Two electrons on a ring with a lattice of three wells

Two electrons (ħ = m = 1) move in the continuum on a ring of circumference 6, with −3 ≤ x ≤ 3, in the potential v(x) = −2 cos(πx). They have the softened Coulomb repulsion w(r) = 0.5/√(r² + 1) along the chord r = (6/π)|sin(πΔx/6)|. E is the lowest singlet without flux. What does a flux Φ of half a quantum do?

Bounds, including those on w and one-electron levels, are rounded outwards (lower ones down, upper ones up). Gaps come from the printed numbers.

The lowest one-electron levels are:
Φ | orbital | free wavenumber | energy to first order in v | certified at least
0 | 1 | 0 | 0 + 0 | −0.380
0 | 2, 3 | ±(1/3)π | 0.548 + 0 ± 0 | −0.031, −0.031
½ | 1, 2 | ±(1/6)π | 0.137 + 0 ± 0 | −0.281, −0.281
Dropping w gives E ≥ −2 × 0.380 = −0.760, and w ≥ w(6/π) ≥ 0.231 raises that to −0.529.

A preliminary trial state gives E ≤ −0.44. Bazley's inequality w ≥ P[P(w + c)⁻¹P]⁻¹P − c holds for any projection P and shift c > 0. If P keeps the orbital products with energy under the cutoff −0.44 + c, all others stay at or above −0.44, and a finite matrix gives the bound. For the orbitals (1,1) alone, ⟨w⟩ ≈ 0.330 would become 1/3.050 − 0.02 ≈ 0.308 at c = 0.02. The cutoff −0.42 keeps one singlet and gives −0.452.

Rayleigh–Ritz gives upper bounds, and gaps are relative to w's effect, 0.319.
c | cutoff | states | lower | upper | gap | time
0.02 | −0.42 | 1 | −0.452 | −0.430 | 6.9% | 30 ms
0.3 | −0.14 | 3 | −0.443 | −0.430 | 4.1% | 30 ms
3 | 2.56 | 12 | −0.44069 | −0.44057 | 0.038% | 30 ms
10 | 9.56 | 31 | −0.4406319 | −0.4406280 | 0.0012% | 30 ms
So −0.4406319 ≤ E ≤ −0.4406280.

The same method encloses the other states.
state | bound without w | main orbitals and weight | lower | upper | minus E
lowest triplet at Φ = 0 | −0.411 | degenerate | −0.1437821 | −0.1437813 | [0.2968459, 0.2968506]
lowest singlet at Φ = ½ | −0.562 | degenerate | −0.2464182 | −0.2464139 | [0.1942098, 0.1942180]
lowest triplet at Φ = ½ | −0.562 | degenerate | −0.2959193 | −0.2959184 | [0.1447087, 0.1447135]
The flux raises the ground state by between 0.1447087 and 0.1447135. The ground state is a singlet at Φ = 0 and a triplet at Φ = ½.

Other repulsions give:
w | ground state at Φ = 0 | at Φ = ½ | shift
0.05/√(r² + 1) | singlet [−0.72689, −0.72688] | triplet [−0.53499, −0.53498] | [0.19189, 0.19191]
0.125/√(r² + 1) | singlet [−0.67803, −0.67802] | triplet [−0.49509, −0.49508] | [0.18293, 0.18295]
0.25/√(r² + 1) | singlet [−0.59766, −0.59765] | triplet [−0.42864, −0.42863] | [0.16901, 0.16903]
0.75/√(r² + 1) | singlet [−0.28795, −0.28794] | triplet [−0.16345, −0.16344] | [0.12449, 0.12451]